The one-dimensional exponential model of He₂²⁺

Two electrons on a continuous line repel by w(r) = exp(−r/2), in atomic units. Fixed nuclei of charges 2 and 2 at x = −3 and 3 attract each with v(x) = −2 exp(−|x + 3|/2) − 2 exp(−|x − 3|/2). E is the lowest singlet, and E′ the lowest triplet. Nuclear repulsion is not included.

Bounds, including those on v and orbital energies, are rounded outwards (lower ones down, upper ones up). Tabulated gaps come from the printed numbers.

Cutting the line at ±9 with Neumann conditions can only lower E, and v ≥ −0.105 outside. With one or two electrons out there, their repulsion dropped and the rest bounded as below, the energy is at least −1.423 − 0.105 = −1.528 or −2 × 0.105 = −0.210. So a lower bound for |x| < 9 holds on the whole line, up to −1.528.

At the nuclei, v(3) = −2 exp(−3) − 2 = −2.100. Inside the cuts, orbitals 1 to 4 have energies of at least −1.423, −1.412, −0.834, −0.655. Dropping w gives E ≥ −2 × 1.423 = −2.846.

A preliminary trial state gives E ≤ −2.76. Bazley's inequality w ≥ P[P(w + c)⁻¹P]⁻¹P − c holds for any projection P and shift c > 0. If P keeps the orbital products with energy under the cutoff −2.76 + c, all others stay at or above −2.76, and a finite matrix gives the bound. For the orbitals (1,1) alone, ⟨w⟩ ≈ 0.363 would become 1/1.030 − 0.7 ≈ 0.271 at c = 0.7. The cutoff −2.06 keeps seven singlets and gives −2.770. The final trial state's main configurations in the first eight orbitals have these uncertified weights.
orbitals | energy | in that matrix's lowest state | in the final trial state
(1,1) | −2 × 1.423 = −2.846 | 0.5168 | 0.5163
(2,2) | −2 × 1.412 = −2.824 | 0.4791 | 0.4794
(1,3) | −1.423 − 0.834 = −2.257 | 0.0035 | 0.0035
(2,4) | −1.412 − 0.655 = −2.067 | 0.0006 | 0.0007
all others | – | under 0.0005 | 0.0001

Rayleigh–Ritz with walls at ±9 gives upper bounds, and gaps are relative to w's effect, 0.0766.
c | cutoff | Neumann states | lower | upper | gap | time
0.7 | −2.06 | 7 | −2.76952 | −2.76932 | 0.26% | 20 ms
1.5 | −1.26 | 19 | −2.769445 | −2.769426 | 0.025% | 30 ms
3 | 0.24 | 59 | −2.7694416 | −2.7694392 | 0.0031% | 30 ms
So −2.7694416 ≤ E ≤ −2.7694392. Even without w, the enclosures of the orbital energies would leave a gap of 1.5×10⁻⁶. Removing one electron leaves He₂³⁺ in [−1.42263, −1.42262], costing 1.3468092 to 1.3468216.

The same method encloses the other state.
state | bound without w (inside the cuts) | main orbitals and weight | lower | upper | minus E
lowest triplet | −2.835 | (1,2), over 99% | −2.769313 | −2.769298 | [0.0001262, 0.0001436]

Moving the two nuclei gives:
distance | nuclear repulsion | that plus E | E′ − E (≥ 0 by Lieb–Mattis)
5 | 4w(5) = 0.3283 | [−2.54708, −2.54707] | [0.00182, 0.00185]
5.5 | 4w(5.5) = 0.2557 | [−2.55974, −2.55973] | [0.00049, 0.00051]
6 | 4w(6) = 0.19914827 | [−2.5702934, −2.5702909] | [0.0001262, 0.0001436]
6.5 | 4w(6.5) = 0.1551 | [−2.57881, −2.57880] | [0.00002, 0.00005]
7.5 | 4w(7.5) = 0.0941 | [−2.59091, −2.59090] | [0, 0.00001]
The total falls at each step outwards.